The dipole polarizability of a confined Coulomb centre, in three dimensions

One particle moves in the 3D continuum with H = −½∇² + V and V = 1/(1 − r)² − 2/(r(1 − r)) for r < 1, with a hard wall at r = 1. The positive function ψ = (1 − r)² solves Hψ = Eψ with E = 0, and so is the ground state. For W = r cos θ, bound α = 2⟨Wψ|(H − E)⁻¹|Wψ⟩/⟨ψ|ψ⟩ from both sides, using only averages in ψ. Bounds are rounded outwards. Widths are taken from the printed bounds; other table entries, intermediate steps and diagnostics use unrounded values.

As an exception, percentages come from the printed numbers.

The density ψ² has ⟨r⟩ = 3/8, ⟨r²⟩ = 1/6, ⟨r³⟩ = 1/12 and ⟨r⁴⟩ = 1/22. With u = rψ′/ψ, ⟨u²⟩ = 4, ⟨u²r⟩ = 5/2 and ⟨u²r²⟩ = 5/3, and by parts ⟨2urᵏ⟩ = −(k + 3)⟨rᵏ⟩. The angular factor Y = cos θ has mean square 1/3, and −r²∇²Y = 2Y.

For a trial response Fψ, the energy above E is ½⟨|∇F|²⟩, so Hylleraas's principle reads α ≥ ⟨4FW − |∇F|²⟩. With F = f(r)Y this is (1/3)⟨4fr − f′² − 2f²/r²⟩. The best multiple of r gives Kirkwood's α ≥ (1/3)×(1/3)²/3 = 1/81 ≈ 0.01234. Adding r² gives the matrix [3, 3/2; 3/2, 1] and source v = (1/3, 1/6), so f = r/9 and α ≥ (1/3)×(1/27) = 1/81 ≈ 0.012345.

From above, take any flow J that carries the induced charge, −∇·(ψ²J) = 2ψ²W. Then ⟨4FW − |∇F|²⟩ = ⟨|J|² − |J − ∇F|²⟩, so α ≤ ⟨|J|²⟩ (Thomson's principle), with no need for a gap. For J = aY r̂ + br∇Y, any a(r) fixes 2b = 2r² + ra′ + (2 + 2u)a, and α ≤ (1/3)⟨a² + 2b²⟩. A purely angular flow gives α ≤ (2/3)⟨r⁴⟩ = 1/33 ≈ 0.03031. For a = c, the bound is (1/6)[2/11 − 2×1c + Bc²], with B = 4×4 − 6 = 10. At c = 1/10 it is α ≤ 3/220 ≈ 0.01364. Two terms have B = [10, 11/2; 11/2, 7/2] and the source 3v, so a = 3/19 − 2r/19 and α ≤ 8/627 ≈ 0.012760.

With n terms on each side (powers 1, 2, 3, 4, … in f, and one lower in a):
n | ms | α ≥ | α ≤ | width/α
1 | 0.5 | 0.0123 | 0.0137 | 11%
2 | 0.7 | 0.01234 | 0.01276 | 3.4%
3 | 2 | 3/242 | 3/242 | 0

The bounds meet, so J = ∇F and α is exact. Kirkwood's value, 1/81, is 0.41% too low. Read backwards with the last row, Unsöld's α ≤ 2⟨W²⟩/Δ limits the gap Δ from E to this channel's spectrum to at most 8.963.